Two protons and two neutrons in the 0d5/2 shell with J = 0 and J = 2 pairing: bounds on the lowest I = 4, T = 0 level

Two protons and two neutrons occupy one j = 5/2 orbit, a finite basis of 12 states, as in the simplest model of ²⁰Ne on a ¹⁶O core. In MeV,
H = −n₀ − 0.5 n₂,
where n_J counts the pairs of angular momentum J = 0, …, 5 (isospin 1 for even J, 0 for odd). Bound E, the lowest of the three levels with total spin I = 4 and isospin T = 0.

After allowing for any numerical error, bounds are rounded outwards (lower ones down, upper ones up). Gaps and percentages come from the printed numbers.

⟨H⟩ depends only on the mean n_J ≥ 0, so minimizing it under any conditions that every state obeys bounds E from below. There are 4·3/2 = 6 pairs, so E ≥ 6·(−1) = −6. Written as a sum over pairs, T² fixes Y = n₀ + n₂ + n₄ at T(T + 1)/2 + 3·4·2/8 = 3. Likewise I² fixes X = 2 n₁ + 6 n₂ + 12 n₃ + 20 n₄ + 30 n₅ at I(I + 1) + 4·2·j(j + 1) = 20 + 70 = 90. These sum rules give −3.00, at n₀ = 3 and n₅ = 3.

The square of the rank-k multipole operator (k = 2, …, 5) can't be negative. Recoupled into pairs, it is G_k = 4 + 2 Σ R_k(J) n_J ≥ 0, with R_k(J) = −6(−1)^J{5/2 5/2 J; 5/2 5/2 k} (a 6j symbol). The isovector one (k ≥ 1) is G′_k = 12 + 2 (Σ_(J even) − 3 Σ_(J odd)) R_k(J) n_J ≥ 0. The SO(5) quasi-spin Casimir gives n₀ = [(4 − v)(14 − v)/4 + t(t + 1)]/6 at seniority v and reduced isospin t. State counting allows (v, t) = (2, 1) and (4, 0), with n₀ = 4/3 and 0, so n₀ ≤ 4/3.

Of these 10 inequalities the minimum violates four. Each step imposes the violated one that raises the bound most.
1. Imposing n₀ ≤ 4/3 gives E ≥ −2.17, at n₀ = 4/3, n₂ = 5/3, n₃ = 5/9 and n₅ = 22/9. In its place, G′₁ (which was −6.9) would give −2.25, G₅ (which was −2.0) would give −2.38 and G₃ (which was −1.3) would give −2.79.
2. G′₁ = 12 − (70 n₀ − 186 n₁ + 46 n₂ − 66 n₃ − 10 n₄ + 150 n₅)/35 is −16/7 there. Imposing G′₁ ≥ 0 gives E ≥ −1.99, at n₀ = 4/3, n₂ = 55/42, n₃ = 5/6, n₄ = 5/14 and n₅ = 13/6.
Now all 10 hold. The linear program's multipliers give a certificate, in which no term after the first is negative in this sector. Using Σ n_J = 6,
H = −167/84 + (2/7) (4/3 − n₀) + (5/64) G′₁ − (5/56) (Y − 3) + (3/112) (X − 90) ≥ −167/84.
Leaving out one group at a time, the linear program falls to −2.22 without seniority and to −2.17 without the G′_k, and can spare the even-rank G_k or the odd-rank G_k.

Trial states in this sector bound E from above. One of greatest G₂, with n_J ≈ 0.87, 0.57, 1.23, 0.53, 0.90, 1.90, gives E ≤ −1.48. The best I = 4, T = 0 vector in 14 determinants (7 ms), with n_J ≈ 0.87, 0.52, 1.26, 0.57, 0.87, 1.91, gives E ≤ −1.49. The best vector's excess of 0.50 MeV over −1.99 comes from the certificate's terms (multiplier times value in the unrounded state), led by (5/64)·4.55 for G′₁ (71%) and (2/7)·0.464 for (4/3 − n₀) (27%). The other 2% is rounding.

For O of the form a†a†a† (T1) or a†a†a (T2), the three-body terms of O†O + OO† ≥ 0 cancel, which leaves 25 matrix conditions on the n_J, of size ≤ 6. Step 2 violates four, above all T2 at rank 5/2 and isospin 1/2. That one implies −7 n₀ + 39 n₁ + 9 n₃ + 7 n₄ − 6 n₅ ≥ 0, where step 2 has −12, and this cut alone gives −1.98. With all 25, a minimum (uncertified) has n_J ≈ 1.33, 0.39, 0.91, 0.54, 0.75, 2.07.
conditions | E ≥ | gap | time
sum rules | −3.00 | 191% | <1 ms
linear program | −1.99 | 63% | 1 ms
+ T1 | −1.99 | 63% | 20 ms
+ T2 | −1.79 | 38% | 40 ms
Gaps to the upper bound are shares of the 0.79 MeV of binding below −0.70, the mean energy of all T = 0 states. So −1.79 ≤ E ≤ −1.49 MeV, with the lower bound from the T2 row, whose own certificate isn't printed.

Nearby spins have these numbers of levels, two lower bounds and upper bound.
I | levels | linear program | + T1, T2 | E ≤
0 | 2 | −2.67 | −2.54 | −2.52
2 | 3 | −2.17 | −2.17 | −2.09
3 | 1 | −1.50 | −1.50 | −0.74
4 | 3 | −1.99 | −1.79 | −1.49
5 | 1 | −1.34 | −1.14 | −0.74
6 | 2 | −1.02 | −0.82 | −0.74
8 | 1 | −0.22 | −0.01 | 0.01
The lowest T = 0 level lies at or below −2.52. Run on all 7 possible spins, the linear program proves that it has I = 0, the least bound among the rest being −2.17 at I = 2.